# A lower bound from separate bonds, with squares for the couplings between them: two C–H σ bonds of oxirane with its C1–C2 bond stretched to 1.70 Å

Oxirane (C₂H₄O, SMILES C1CO1, with its heavy atoms numbered from the left), with its C1–C2 bond stretched from 1.46 to 1.70 Å. Bond lengths in Å: C2–H6, C2–H7 1.08. We keep 4 electrons in 4 atom-centred combinations of RHF/6-31G* orbitals, and freeze the other 20. They are 1 = sp(C2→H6), 2 = s(H6), 3 = sp(C2→H7), 4 = s(H7). Only the Coulomb integrals (pp|qq) and the larger exchange integrals (pq|pq) are kept, and the mean field of the others is included in h.

H = Σ h_pq E_pq + ½ Σ (pq|rs) (E_pq E_rs − δ_qr E_ps), where E_pq = a†_p↑ a_q↑ + a†_p↓ a_q↓. It is defined by these rounded integrals, in units of 10 millihartree, with h_pq = h_qp and (pq|rs) = (qp|rs) = (rs|pq). Any others are zero.
h11 = −203, h22 = −151, h33 = −203, h44 = −151, h12 = −43, h13 = −10, h14 = −2, h23 = −2, h24 = −9, h34 = −43
(11|11) = 83, (11|22) = 51, (11|33) = 64, (11|44) = 37, (22|22) = 81, (22|33) = 37, (22|44) = 25, (33|33) = 83, (33|44) = 51, (44|44) = 81
(13|13) = 6

Proved bounds are rounded outwards, the gaps between them come from the printed numbers, and a number after “at most” is rounded up. Means, estimates and other approximate numbers below are rounded one at a time, so a list of them can miss its exact total in the last digit, and one that shows as zero may just be small. The bounds and gains that are used to compare choices come from unrounded coefficients, so a proof with rounded ones can differ from them. Choices that are combined are tuned again together, so their gains do not simply add.

The aim is to bound the lowest energy E of 4 electrons from below, while solving nothing larger than two orbitals. Write E12 for E_pq with p = 1 and q = 2, n1 = E11, T12 = E12 + E21, d1 = n1 (n1 − 1)/2 for double occupation, and |X|² = X†X.

An exchange integral K = (pq|pq) contributes −½ K n_p n_q − 2K S_p·S_q + K P_pq to H, where S_p is the spin in orbital p and P_pq = (E_pq² + E_qp²)/2 moves a pair. Between fragments, count its first term as part of the Coulomb repulsion.

## Choosing the fragments

Keep together pairs of orbitals that form bonds in the Hartree–Fock state, and give each fragment the number of electrons that it has there, rounded:
A: orbitals 1 and 2, joined by h12 = −43, with two electrons
B: orbitals 3 and 4, joined by h34 = −43, with two electrons
Solving each bond in the mean field of the rest gives occupations near m = (1.1, 0.9, 1.1, 0.9). The potential that these put on each orbital from the other fragments is (100.4, 63.2, 100.4, 63.2). Measure each fragment's excess of electrons Q, and each bond's dipole D, from them:
QA = n1 + n2 − 2, QB = n3 + n4 − 2
DA = (n1 − n2)/2 − 0.1, DB = (n3 − n4)/2 − 0.1

Then, with the mean field's double counting as the constant,
H = −167.32 + HA + HB + W − 10 T13 − 2 T14 − 2 T23 − 9 T24 − 12 S1·S3 + 6 P13
HA = −102.6 n1 − 87.8 n2 + 83 d1 + 81 d2 + 51 n1 n2 − 43 T12
HB = −102.6 n3 − 87.8 n4 + 83 d3 + 81 d4 + 51 n3 n4 − 43 T34
W = 40 QA QB + 18 QA DB + 18 QB DA + 12 DA DB

## A trial state

Each bond's lowest singlet comes from a 3 × 3 matrix. With the electrons created in the order of their orbitals, up before down, the fragments' states are close to
φA = 48|20⟩ + 50|↑↓⟩ − 50|↓↑⟩ + 37|02⟩, with ⟨HA⟩ ≈ −212.04 and ⟨DA²⟩ ≈ 0.41
φB = 48|20⟩ + 50|↑↓⟩ − 50|↓↑⟩ + 37|02⟩, with ⟨HB⟩ ≈ −212.04 and ⟨DB²⟩ ≈ 0.41
From the unrounded means, their product Φ has an energy of about −591.41. Mixing in a little of what the couplings do to it, in amounts that are tuned numerically with the whole of H, gives
ψ = (1 − 0.05 DA DB + 0.03 E13 + 0.02 E24 + 0.03 E31 + 0.02 E42) Φ
and summing exactly over its determinants shows that E ≤ −591.54.

## A first bound

Each T lies between −2 and 2, so the hops between fragments contribute at least −46. Each P_pq − 2 S_p·S_q is at least −1, as its two parts act on different occupations, so the exchange contributes at least −6. W has only cross terms, and since 2xy ≥ −x² − y², it becomes a sum of squares once enough of each Q² and D² is added. What is added is subtracted from that fragment's Hamiltonian. The amounts are tuned numerically. A Q² costs nothing so long as the fragment still prefers its own number of electrons, but a D² costs its mean value, so the tuning keeps those small.

Completing squares exactly, with the last Q eliminated, confirms that
W + 51.9 QA² + 51.9 QB² + 8.6 DA² + 8.6 DB² ≥ 0.
Subtract from each fragment's Hamiltonian all the terms that were added for it to complete squares, and also μQ, with μ = −3, which changes nothing as the Q add up to zero. Its lowest levels with each number of electrons, rounded down, are then these.

| fragment | 0 | 1 | 2 | 3 | 4 |
| --- | --- | --- | --- | --- | --- |
| A | −213.69 | −195.84 | −215.66 | −196.10 | −214.49 |
| B | −213.69 | −195.84 | −215.66 | −196.10 | −214.49 |

Adding the lowest of each gives E ≥ −167.32 − 46 − 6 − 215.66 − 215.66 = −650.64.

The lower bound is at most 59.10 below the upper bound. Evaluating each nonnegative part in ψ shows where that slack lies.

| part | slack |
| --- | --- |
| the bound on the hops | 45.97 |
| the bound on the exchange | 6.00 |
| the quadratic form | 6.89 |
| fragment A, above its lowest level | 0.12 |
| fragment B, above its lowest level | 0.12 |

## What to improve

The couplings lower the energy from Φ to ψ by only about 0.13, as they act at second order, while this bound pays for them at first order. The cure is to use squares whose large part gives zero on Φ.

For the hops, it may help to use each bond's bonding and antibonding orbitals, which are nearly full and nearly empty unless the bond is stretched. Name them after the bond, with a star for antibonding. Before normalizing, simple ones are
A = (1, 1) and A* = (1, −1) on orbitals 1 and 2, with ⟨nA*⟩ ≈ 0.02 in φA
B = (1, 1) and B* = (1, −1) on orbitals 3 and 4, with ⟨nB*⟩ ≈ 0.02 in φB
Between the normalized orbitals, the hops are
−11.5 T(A, B) − 0.5 T(A, B*) − 0.5 T(A*, B) − 7.5 T(A*, B*)

With the best coefficients, better squares would gain this much (computed, not proved).

| better squares for | gain |
| --- | --- |
| the hops as they stand | 22.68 |
| the hops in terms of bonding and antibonding orbitals | 44.66 |
| the exchange | 4.89 |
| the dipoles | 6.88 |

Combined with the exchange and the dipoles, the two ways of treating the hops would gain about 38.87 and 56.76 in all, when tuned together. Treat the hops in terms of bonding and antibonding orbitals, the exchange and the dipoles.

Besides rounding, two things can make a proof fall short: its tuning leaves safety margins, and it doesn't split a coupling between two fragments if either unrounded part would be under a fifth of it.

## Squares for the hops that Pauli's principle blocks

A hop τ T between two nearly full orbitals p and q can hardly act. Summing over spin, |α a_p† − τ a_q†|²/α = τ T_pq + α (2 − n_p) + (τ²/α)(2 − n_q), in which both new terms nearly vanish on Φ. Between two nearly empty orbitals, use |α a_p + τ a_q|²/α in the same way. With α tuned, and rounding up,
−11.5 T(A, B) + 11.5(2 − nA) + 11.5(2 − nB) ≥ 0
−7.5 T(A*, B*) + 7.5 nA* + 7.5 nB* ≥ 0

## Squares for the charge transfer

Let [Q > 0] and [Q < 0] project on too many and too few electrons in the fragment of orbital p. Removing an electron from p either starts from Q > 0 or ends at Q < 0, so, summing over spin,
|α a_p [Q > 0] + τ a_q|²/α + |α′ a_p† [Q < 0] − τ a_q†|²/α′ = τ T_pq + α n_p [Q > 0] + (τ²/α) n_q + α′ (2 − n_p) [Q < 0] + (τ²/α′)(2 − n_q).
The terms with α and α′ act only on ionized fragments, whose levels have room to come down. A hop's coefficient can be split into a part τ for each of its ends, to use the room in both fragments. With tuned values, and rounding up,
−0.5 T(A, B*) + 1.7 nA [QA > 0] + 0.15 nB* + 13(2 − nA) [QA < 0] + 0.02(2 − nB*) ≥ 0
−0.5 T(A*, B) + 1.7 nB [QB > 0] + 0.15 nA* + 13(2 − nB) [QB < 0] + 0.02(2 − nA*) ≥ 0

## Squares for the exchange

The spin S_p of one orbital in a bond turns the bond's singlet into its triplet. So does the anti-Hermitian spin current S_pq − S_qp, where S_pq = ½ a_p† σ a_q with σ the Pauli matrices. A combination Y of the two annihilates the singlet if, apart from its sign, the current's coefficient is the covalent amplitude divided by the sum of the ionic ones. Rounding that gives
Y1 = S1 − 0.59(S12 − S21)
Y3 = S3 − 0.59(S34 − S43)

For a spin S_r in another fragment, summing over components, |α Y_p + ½ τ S_r|²/α = τ S_p·S_r + α |Y_p|² + (τ²/4α) S_r², and α can grow until an excited level of p's fragment comes down to its ground state. With tuned values, and rounding up,
−6 S1·S3 + 25|Y1|² + 0.36 S3² ≥ 0
−6 S1·S3 + 25|Y3|² + 0.36 S1² ≥ 0

Removing a pair from orbital p, with b_p = a_p↓ a_p↑, either starts from Q > 0 in its fragment or ends at Q < −1. With brackets for the projectors on these, and e_p = 1 − n_p + d_p for an empty orbital, the squares |α b_p [Q > 0] + τ b_q|²/α + |α′ b_p† [Q < −1] + τ b_q†|²/α′ give, after rounding up,
3 P13 + 34 d1 [QA > 0] + 0.27 d3 + 30 e1 [QA < −1] + 0.3 e3 ≥ 0
3 P13 + 34 d3 [QB > 0] + 0.27 d1 + 30 e3 [QB < −1] + 0.3 e1 ≥ 0

## Squares for the dispersion

Give half of each product of two dipoles to each of its bonds. The terms of W with a dipole are then Σ D V, where the fields are
VA = 18 QB + 6 DB
VB = 18 QA + 6 DA
D doesn't vanish on a bond's state φ, but the anti-Hermitian current E_pq − E_qp excites φ in nearly the same way. So R = D + y (E_pq − E_qp) nearly annihilates it, when y minimizes the length of Rφ:
RA = DA − 0.42(E12 − E21), with ⟨|RA|²⟩ ≈ 0.000 in φA
RB = DB − 0.42(E34 − E43), with ⟨|RB|²⟩ ≈ 0.000 in φB
The current drops out of the cross term of the square w |R + V/2w|² = w |R|² + D V + V²/4w, because it commutes with V. That replaces D V by −V²/4w, a polarization energy, and subtracts w |R|² from the bond's Hamiltonian. So w can grow until that brings one of the bond's other levels down to φ. Tuning all the coefficients together gives w = 23.6 for A and w = 23.6 for B. What is left of W is its terms with two Q, which we call W′.

## The improved bound

Completing squares exactly, with the last Q eliminated, confirms that
W′ − VA²/94.4 − VB²/94.4 + 31.6 QA² + 31.6 QB² + 0.6 DA² + 0.6 DB² ≥ 0.
Subtract from each fragment's Hamiltonian all the terms that were added for it to complete squares, and also μQ, with μ = −2, which changes nothing as the Q add up to zero. Its lowest levels with each number of electrons, rounded down, are then these.

| fragment | 0 | 1 | 2 | 3 | 4 |
| --- | --- | --- | --- | --- | --- |
| A | −209.99 | −211.58 | −213.27 | −212.28 | −188.42 |
| B | −209.99 | −211.58 | −213.27 | −212.28 | −188.42 |

Adding the lowest of each gives E ≥ −167.32 − 213.27 − 213.27 = −593.86.

The lower bound is at most 2.32 below the upper bound. Evaluating each nonnegative part in ψ shows where that slack lies.

| part | slack |
| --- | --- |
| the squares for T(A, B) | 0.48 |
| the squares for T(A, B*) | 0.03 |
| the squares for T(A*, B) | 0.03 |
| the squares for T(A*, B*) | 0.28 |
| the squares for S1·S3 | 0.31 |
| the squares for P13 | 0.24 |
| the square with RA | 0.08 |
| the square with RB | 0.08 |
| the quadratic form | 0.18 |
| fragment A, above its lowest level | 0.29 |
| fragment B, above its lowest level | 0.29 |
| rounding of the total and of the rows above | 0.03 |

## Result

So −593.86 ≤ E ≤ −591.54 is proved for this Hamiltonian. The window is 2.32 wide (about 23 millihartree). Diagonalizing in floating point gives E ≈ −591.62, which isn't part of the proof.

# The same method for two C–H σ bonds and one lone pair of chlorofluoromethane with its C–H4 and C–H5 bonds stretched to 1.65 Å

Chlorofluoromethane (CH₂ClF, SMILES FCCl), with its C–H4 and C–H5 bonds stretched from 1.09 to 1.65 Å. We keep 6 electrons in 5 atom-centred combinations of RHF/6-31G* orbitals, and freeze the other 28. They are 1 = sp(C→H4), 2 = s(H4), 3 = sp(C→H5), 4 = s(H5), 5 = p(Cl). Only the Coulomb integrals (pp|qq) and the larger exchange integrals (pq|pq) are kept, and the mean field of the others is included in h. Off-diagonal elements of h that are smaller than 20 millihartree are dropped.

H = Σ h_pq E_pq + ½ Σ (pq|rs) (E_pq E_rs − δ_qr E_ps), where E_pq = a†_p↑ a_q↑ + a†_p↓ a_q↓. It is defined by these rounded integrals, in millihartree, with h_pq = h_qp and (pq|rs) = (qp|rs) = (rs|pq). Any others are zero.
h11 = −2340, h22 = −1728, h33 = −2340, h44 = −1728, h55 = −1909, h12 = −185, h13 = −95, h14 = −23, h15 = 61, h23 = −23, h24 = −24, h34 = −185, h35 = −61
(11|11) = 736, (11|22) = 376, (11|33) = 557, (11|44) = 276, (11|55) = 258, (22|22) = 692, (22|33) = 276, (22|44) = 187, (22|55) = 187, (33|33) = 736, (33|44) = 376, (33|55) = 258, (44|44) = 692, (44|55) = 187, (55|55) = 534
(13|13) = 48

The aim is to bound the lowest energy E of 6 electrons from below, while solving nothing larger than two orbitals.

## Choosing the fragments

Keep together pairs of orbitals that form bonds in the Hartree–Fock state, and give each fragment the number of electrons that it has there, rounded:
A: orbitals 1 and 2, joined by h12 = −185, with two electrons
B: orbitals 3 and 4, joined by h34 = −185, with two electrons
C: orbital 5, with two electrons
Solving each bond in the mean field of the rest gives occupations near m = (1.1, 0.9, 1.1, 0.9, 2). The potential that these put on each orbital from the other fragments is (1350.7, 845.9, 1350.7, 845.9, 904.2). Measure each fragment's excess of electrons Q, and each bond's dipole D, from them:
QA = n1 + n2 − 2, QB = n3 + n4 − 2, QC = n5 − 2
DA = (n1 − n2)/2 − 0.1, DB = (n3 − n4)/2 − 0.1

Then, with the mean field's double counting as the constant,
H = −3151.28 + HA + HB + HC + W − 95 T13 − 23 T14 + 61 T15 − 23 T23 − 24 T24 − 61 T35 − 96 S1·S3 + 48 P13
HA = −989.3 n1 − 882.1 n2 + 736 d1 + 692 d2 + 376 n1 n2 − 185 T12
HB = −989.3 n3 − 882.1 n4 + 736 d3 + 692 d4 + 376 n3 n4 − 185 T34
HC = −1004.8 n5 + 534 d5
W = 318 QA QB + 222.5 QA QC + 173 QA DB + 222.5 QB QC + 173 QB DA + 71 QC DA + 71 QC DB + 168 DA DB

## A trial state

Each bond's lowest singlet comes from a 3 × 3 matrix. With the electrons created in the order of their orbitals, up before down, the fragments' states are close to
φA = 38|20⟩ + 50|↑↓⟩ − 50|↓↑⟩ + 28|02⟩, with ⟨HA⟩ ≈ −1736.8 and ⟨DA²⟩ ≈ 0.30
φB = 38|20⟩ + 50|↑↓⟩ − 50|↓↑⟩ + 28|02⟩, with ⟨HB⟩ ≈ −1736.8 and ⟨DB²⟩ ≈ 0.30
φC = |2⟩, with ⟨HC⟩ ≈ −1475.6
From the unrounded means, their product Φ has an energy of about −8100.6. Mixing in a little of what the couplings do to it, in amounts that are tuned numerically with the whole of H, gives
ψ = (1 − 0.13 DA DB + 0.12 E13 + 0.05 E14 − 0.1 E15 + 0.03 E24 + 0.02 E25 + 0.12 E31 + 0.05 E32 + 0.1 E35 + 0.03 E42 − 0.02 E45) Φ
and summing exactly over its determinants shows that E ≤ −8127.7.

## A first bound

Each T lies between −2 and 2, so the hops between fragments contribute at least −574. Each P_pq − 2 S_p·S_q is at least −1, as its two parts act on different occupations, so the exchange contributes at least −48.

Completing squares exactly, with the last Q eliminated, confirms that
W + 339 QA² + 339 QB² + QC² + 126 DA² + 126 DB² ≥ 0.
Subtract from each fragment's Hamiltonian all the terms that were added for it to complete squares, and also μQ, with μ = −203, which changes nothing as the Q add up to zero. Its lowest levels with each number of electrons, rounded down, are then these.

| fragment | 0 | 1 | 2 | 3 | 4 |
| --- | --- | --- | --- | --- | --- |
| A | −1763.3 | −1700.0 | −1778.3 | −1695.9 | −1762.1 |
| B | −1763.3 | −1700.0 | −1778.3 | −1695.9 | −1762.1 |
| C | −410.0 | −1208.8 | −1475.6 | none | none |

Adding the lowest of each gives E ≥ −3151.28 − 574 − 48 − 1778.3 − 1778.3 − 1475.6 = −8805.48.

The lower bound is at most 677.8 below the upper bound.

| part | slack |
| --- | --- |
| the bound on the hops | 528.6 |
| the bound on the exchange | 48.5 |
| the quadratic form | 79.4 |
| fragment A, above its lowest level | 7.3 |
| fragment B, above its lowest level | 7.3 |
| fragment C, above its lowest level | 6.7 |

## What to improve

The couplings lower the energy from Φ to ψ by only about 27.1, as they act at second order, while this bound pays for them at first order.

For the hops, it may help to use each bond's bonding and antibonding orbitals, which are nearly full and nearly empty unless the bond is stretched. Before normalizing, simple ones are
A = (1, 1) and A* = (1, −1) on orbitals 1 and 2, with ⟨nA*⟩ ≈ 0.09 in φA
B = (1, 1) and B* = (1, −1) on orbitals 3 and 4, with ⟨nB*⟩ ≈ 0.09 in φB
Between the normalized orbitals, the hops are
−82.5 T(A, B) − 35.5 T(A, B*) − 35.5 T(A*, B) − 36.5 T(A*, B*) + (61/√2) T(A, 5) + (61/√2) T(A*, 5) − (61/√2) T(B, 5) − (61/√2) T(B*, 5)

With the best coefficients, better squares would gain this much (computed, not proved).

| better squares for | gain |
| --- | --- |
| the hops as they stand | 264.0 |
| the hops in terms of bonding and antibonding orbitals | 419.6 |
| the exchange | 30.1 |
| the dipoles | 76.8 |

Combined with the exchange and the dipoles, the two ways of treating the hops would gain about 398.0 and 483.5 in all, when tuned together. Treat the hops in terms of bonding and antibonding orbitals, the exchange and the dipoles.

## Squares for the hops that Pauli's principle blocks

With α tuned, and rounding up,
−82.5 T(A, B) + 82.5(2 − nA) + 82.5(2 − nB) ≥ 0
−36.5 T(A*, B*) + 36.4 nA* + 36.7 nB* ≥ 0
(61/√2) T(A, 5) + 35.7(2 − nA) + 52.2(2 − n5) ≥ 0
−(61/√2) T(B, 5) + 35.7(2 − nB) + 52.2(2 − n5) ≥ 0

## Squares for the charge transfer

With tuned values, and rounding up,
−15.5 T(A, B*) + 17 nA [QA > 0] + 14.2 nB* + 55(2 − nA) [QA < 0] + 4.4(2 − nB*) ≥ 0
−20 T(A, B*) + 49 nB* [QB > 0] + 8.2 nA + 34(2 − nB*) [QB < 0] + 11.8(2 − nA) ≥ 0
−20 T(A*, B) + 49 nA* [QA > 0] + 8.2 nB + 34(2 − nA*) [QA < 0] + 11.8(2 − nB) ≥ 0
−15.5 T(A*, B) + 17 nB [QB > 0] + 14.2 nA* + 55(2 − nB) [QB < 0] + 4.4(2 − nA*) ≥ 0
(61/√2) T(A*, 5) + 96.8(2 − n5) [QC < 0] + 19.3(2 − nA*) ≥ 0
−(61/√2) T(B*, 5) + 96.8(2 − n5) [QC < 0] + 19.3(2 − nB*) ≥ 0

## Squares for the exchange

The spin S_p of one orbital in a bond turns the bond's singlet into its triplet. So does the anti-Hermitian spin current S_pq − S_qp, where S_pq = ½ a_p† σ a_q with σ the Pauli matrices. A combination Y of the two annihilates the singlet if, apart from its sign, the current's coefficient is the covalent amplitude divided by the sum of the ionic ones. Rounding that gives
Y1 = S1 − 0.76(S12 − S21)
Y3 = S3 − 0.76(S34 − S43)

With tuned values, and rounding up,
−48 S1·S3 + 37.7|Y1|² + 15.3 S3² ≥ 0
−48 S1·S3 + 37.7|Y3|² + 15.3 S1² ≥ 0

Removing a pair from orbital p, with b_p = a_p↓ a_p↑, either starts from Q > 0 in its fragment or ends at Q < −1. With brackets for the projectors on these, and e_p = 1 − n_p + d_p for an empty orbital, the squares |α b_p [Q > 0] + τ b_q|²/α + |α′ b_p† [Q < −1] + τ b_q†|²/α′ give
24 P13 + 27.5 d1 [QA > 0] + 21 d3 + 218 e1 [QA < −1] + 2.7 e3 ≥ 0
24 P13 + 27.5 d3 [QB > 0] + 21 d1 + 218 e3 [QB < −1] + 2.7 e1 ≥ 0

## Squares for the dispersion

The terms of W with a dipole are then Σ D V, where the fields are
VA = 173 QB + 71 QC + 84 DB
VB = 173 QA + 71 QC + 84 DA
D doesn't vanish on a bond's state φ, but the anti-Hermitian current E_pq − E_qp excites φ in nearly the same way. So R = D + y (E_pq − E_qp) nearly annihilates it, when y minimizes the length of Rφ:
RA = DA − 0.33(E12 − E21), with ⟨|RA|²⟩ ≈ 0.002 in φA
RB = DB − 0.33(E34 − E43), with ⟨|RB|²⟩ ≈ 0.002 in φB
Tuning all the coefficients together gives w = 183 for A and w = 183 for B.

## The improved bound

Completing squares exactly, with the last Q eliminated, confirms that
W′ − VA²/732 − VB²/732 + 215 QA² + 215 QB² + 37 QC² + 37 DA² + 37 DB² ≥ 0.
Subtract from each fragment's Hamiltonian all the terms that were added for it to complete squares, and also μQ, with μ = −132, which changes nothing as the Q add up to zero. Its lowest levels with each number of electrons, rounded down, are then these.

| fragment | 0 | 1 | 2 | 3 | 4 |
| --- | --- | --- | --- | --- | --- |
| A | −1832.3 | −1844.2 | −1849.7 | −1844.7 | −1707.1 |
| B | −1832.3 | −1844.3 | −1849.8 | −1845.1 | −1707.7 |
| C | −1008.0 | −1471.8 | −1475.6 | none | none |

Adding the lowest of each gives E ≥ −3151.28 − 1849.7 − 1849.8 − 1475.6 = −8326.38.

The lower bound is at most 198.7 below the upper bound.

| part | slack |
| --- | --- |
| the squares for T(A, B) | 15.4 |
| the squares for T(A, B*) | 21.0 |
| the squares for T(A*, B) | 21.0 |
| the squares for T(A*, B*) | 7.5 |
| the squares for T(A, 5) | 4.1 |
| the squares for T(A*, 5) | 25.9 |
| the squares for T(B, 5) | 4.1 |
| the squares for T(B*, 5) | 25.9 |
| the squares for S1·S3 | 16.0 |
| the squares for P13 | 10.7 |
| the square with RA | 2.3 |
| the square with RB | 2.3 |
| the quadratic form | 16.8 |
| fragment A, above its lowest level | 12.7 |
| fragment B, above its lowest level | 12.8 |
| fragment C, above its lowest level | 0.1 |
| rounding of the total and of the rows above | 0.1 |

## Result

So, rounding outwards, −8326.4 ≤ E ≤ −8127.7 is proved for this Hamiltonian. The window is 198.7 millihartree wide. Diagonalizing in floating point gives E ≈ −8129.6, which isn't part of the proof.